Bounds on ground-state correlations in the attractive Hubbard model on the chain of linked squares at n = 5/8

Spin-½ electrons move on an infinite one-dimensional lattice with sites A, B, C and D in each cell. Each cell's bonds, with the far end's cell offset in brackets, are of two types:
  α (in squares): A–B, A–C, B–D, C–D, with t = 1
  β (links): D–A(1), with t = 1.5
Coordination numbers are 3 for A and D, and 2 for B and C.

  H = −Σ_bonds t T_ij + Σ_sites U d_i,

with T_ij = Σ_σ (c†_iσ c_jσ + h.c.), n_i = n_i↑ + n_i↓ and d_i = n_i↑ n_i↓. Here U = −8. There are n = 5/8 electrons per site, or 5/2 per cell, and e is the ground-state energy per site. What can be proved about ⟨d(B0)⟩ and ⟨S(B0)·S(D0)⟩, with S_i the spin at i, and about other local means, in any ground state averaged over the translations and point symmetries of H? Sites are named by position, so B1 is site B of cell 1.

Bounds and proved ranges are rounded outwards (lower ends down, upper ends up). Percentages and ratios come from the printed numbers.

Averaging also over spin rotations changes none of the means bounded here. The state's expectation values (moments) have the given density, and obey four more kinds of constraint. Minimizing and maximizing a mean over all symmetric moments that do so is a semidefinite program, whose dual certifies the range.

Positivity: ⟨O†O⟩ ≥ 0 for every O on one bond, and for all linear combinations of the following. Operators are taken from windows: those of radius 0 to 2, counted in bonds, around the sites D0 A1 hold 2, 6 and 8 sites. The largest supplies c_i; b_i. That of radius 1 supplies S_i; {n_i, n_i²}; c_i c_i; c†_i c_j; c_i c_j; ñ_i c_j; S_i c_j; c†_i c_j c_j; S_i S_j; c†_i c_j c_k. Here a pair i, j is a bond; a triple i, j, k is any three connected sites; ñ_i = n_i − 1; b_iσ = (2n_i,−σ − 1)c_iσ. Adjoints and all spin components are included. Positivity is also imposed for all O on the sites B0 D0 A1, A0 B0 C0 and A0 B0 D0. These involve 575 moments and give e ≥ −2.9557.

Energy: a ground state lies below every trial state. Uncorrelated sites, filled at random so as to minimize just the on-site terms, have energy −2.5. A BCS state (on-site pair amplitudes up to 0.44) gives e ≤ −2.8389. Matrix-product states of bond dimension 16, 40 and 100 give e ≤ −2.9183, −2.9207 and −2.9209. So the moments' energy is held below −2.9209.

Stationarity: ⟨[H, O]⟩ = 0 for every number-conserving O. A search among O of low degree gave 23 independent equations with no new moments, raising the bound to −2.9530. Of four simple examples, the three most violated without stationarity follow. We write P_ij = c†_i↑ c†_i↓ c_j↓ c_j↑ + h.c., X_ij = Σ_σ (c†_iσ c_jσ + h.c.) n_i,−σ, Y_ij = Σ_σ (c†_iσ c_jσ + h.c.)(n_i,−σ − n_j,−σ)², S_ij = ½ c†_i σ c_j + h.c. (σ being the Pauli matrices) and R_kij = c†_k↑ c†_k↓ (c_i↓ c_j↑ + c_j↓ c_i↑) + h.c.
O = Σ_σ n_i,−σ c†_iσ c_jσ − h.c., with i = B1, j = A1, gives after merging equivalent terms
  4⟨d(B1)⟩ − ⟨n(A1) n(B1)⟩ + 4⟨S(A1)·S(B1)⟩ + 2⟨P(A1,B1)⟩ + 4⟨X(A1,B1)⟩ − 4⟨X(B1,A1)⟩ − 4⟨Y(A1,B1)⟩ + ⟨X(B1,C1)⟩ + 1.5⟨X(B1,D0)⟩ − 0.5⟨n(B1) T(A1,D1)⟩ + 2⟨S(B1)·S(A1,D1)⟩ + ⟨R(B1,A1,D1)⟩ = 0.
From the best trial state's unrounded means these terms are about 0.497, −0.146, −0.061, 0.541, 0.989, −0.464, −1.394, 0.038, −0.002, 0.009, −0.056 and 0.049, which cancel to three decimals. Without stationarity, the moments found at the lowest and highest ⟨d(B0)⟩ make it −0.12 and 0.26.
O = Σ_σ c†_iσ c_jσ − h.c., with i = B1, j = A1, gives after merging equivalent terms
  −2⟨n(A1)⟩ + 2⟨n(B1)⟩ + 8⟨X(A1,B1)⟩ − 8⟨X(B1,A1)⟩ − ⟨T(A1,D1)⟩ + ⟨T(B1,C1)⟩ + 1.5⟨T(D0,B1)⟩ = 0.
From the best trial state's unrounded means these terms are about −1.90376, 0.59624, 1.97728, −0.92864, −0.07752, 0.16862 and 0.16764, with sum −0.00014. Without stationarity, the moments found at the lowest and highest ⟨d(B0)⟩ make it −0.12 and 0.17.
O = Σ_σ n_i,−σ c†_iσ c_jσ − h.c., with i = A1, j = D0, gives after merging equivalent terms
  6⟨d(D0)⟩ + 2⟨X(A1,B0)⟩ − 1.5⟨n(D0) n(A1)⟩ + 6⟨S(D0)·S(A1)⟩ + 3⟨P(D0,A1)⟩ − 4⟨Y(D0,A1)⟩ − ⟨n(A1) T(D0,B1)⟩ + 4⟨S(A1)·S(D0,B1)⟩ + 2⟨R(A1,D0,B1)⟩ = 0.
From the best trial state's unrounded means these terms are about 2.4707, 0.0856, −0.4309, −0.3543, 1.9870, −3.7366, 0.0094, −0.2365 and 0.2056, which cancel to four decimals. Without stationarity, the moments found at the lowest and highest ⟨d(B0)⟩ make it 0.04 and 0.07.

Stability: the state is a ground state of H − μN for some chemical potential μ, so ⟨O†[H − μN, O]⟩ ≥ 0. This is imposed for linear combinations of one-site operators from the window of radius 1. Since μ is unknown, they have to conserve N. For Hermitian O it is the sum rule ⟨[O, [H, O]]⟩ ≥ 0:
  O = d(B0) gives 2⟨X(B0,A0)⟩ ≥ 0;
  O = n(B0) gives 2⟨T(A0,B0)⟩ ≥ 0.

The table has the proved ranges as constraints are added, and then as some are weakened again.
constraints | ⟨d(B0)⟩ | ⟨S(B0)·S(D0)⟩ | seconds
single bonds and energy | 0.000 to 0.560 | −0.2540 to 0.0064 | 0.1
positivity and energy | 0.037 to 0.279 | −0.0359 to −0.0065 | 6
+ stationarity | 0.062 to 0.234 | −0.0263 to −0.0117 | 5
+ stability | 0.062 to 0.234 | −0.0263 to −0.0117 | 6
all four, with the mean-field ceiling −2.8389 | 0.001 to 0.364 | −0.0366 to −0.0042 | 5
no energy ceiling | 0.000 to 0.587 | −0.2385 to 0.1563 | 4
no energy ceiling and no stability | 0.000 to 0.587 | −0.2870 to 0.1563 | 5
For ⟨d(B0)⟩, stationarity narrows the range by 29%. With no ceiling it is 3.4 times as wide. For ⟨S(B0)·S(D0)⟩, stationarity narrows the range by 50%. With no ceiling it is 27 times as wide, and there stability cuts 11% of the range.

With all constraints, the proved ranges are these, beside uncertified values.
mean | bonds apart | proved range | best trial state | mean field
⟨n(D0)⟩ | 0 | 0.720 to 1.072 | 0.952 | 0.909
⟨n(B0)⟩ | 0 | 0.178 to 0.530 | 0.298 | 0.341
⟨d(B0)⟩ | 0 | 0.062 to 0.234 | 0.124 | 0.147
⟨d(D0)⟩ | 0 | 0.297 to 0.471 | 0.412 | 0.399
⟨T(B0,D0)⟩ | 1 | 0.334 to 0.589 | 0.403 | 0.390
⟨T(D0,A1)⟩ | 1 | 0.649 to 1.183 | 0.997 | 0.710
⟨T(B0,C0)⟩ | 2 | 0.013 to 0.335 | 0.169 | 0.124
⟨T(B0,A1)⟩ | 2 | 0.025 to 0.246 | 0.112 | 0.066
⟨S(B0)·S(D0)⟩ | 1 | −0.0263 to −0.0117 | −0.0153 | −0.0164
⟨S(D0)·S(A1)⟩ | 1 | −0.075 to −0.035 | −0.059 | −0.048
⟨S(B0)·S(C0)⟩ | 2 | −0.029 to 0.006 | −0.002 | −0.001
⟨n(D0) n(A1)⟩ | 1 | 0.082 to 0.745 | 0.287 | 0.764
⟨n(B0) n(D0)⟩ | 1 | 0.037 to 0.347 | 0.146 | 0.294
⟨n(B0) n(A1)⟩ | 2 | 0.092 to 0.633 | 0.323 | 0.310
⟨n(B0) n(C0)⟩ | 2 | 0.001 to 0.735 | 0.030 | 0.114
⟨P(B0,D0)⟩ | 1 | 0.058 to 0.462 | 0.271 | 0.320

The sign of the spin correlation is antiferromagnetic for ⟨S(B0)·S(D0)⟩ and ⟨S(D0)·S(A1)⟩, and left open for ⟨S(B0)·S(C0)⟩. The ranges prove, for instance, ⟨n(D0)⟩ > ⟨n(B0)⟩, ⟨d(D0)⟩ > ⟨d(B0)⟩, ⟨T(D0,A1)⟩ > ⟨T(B0,D0)⟩ and ⟨S(B0)·S(D0)⟩ > ⟨S(D0)·S(A1)⟩. They exclude the mean-field value of ⟨n(D0) n(A1)⟩. The energy itself is known to 7.6% of the 0.4209 gained over the uncorrelated sites: −2.9530 ≤ e ≤ −2.9209.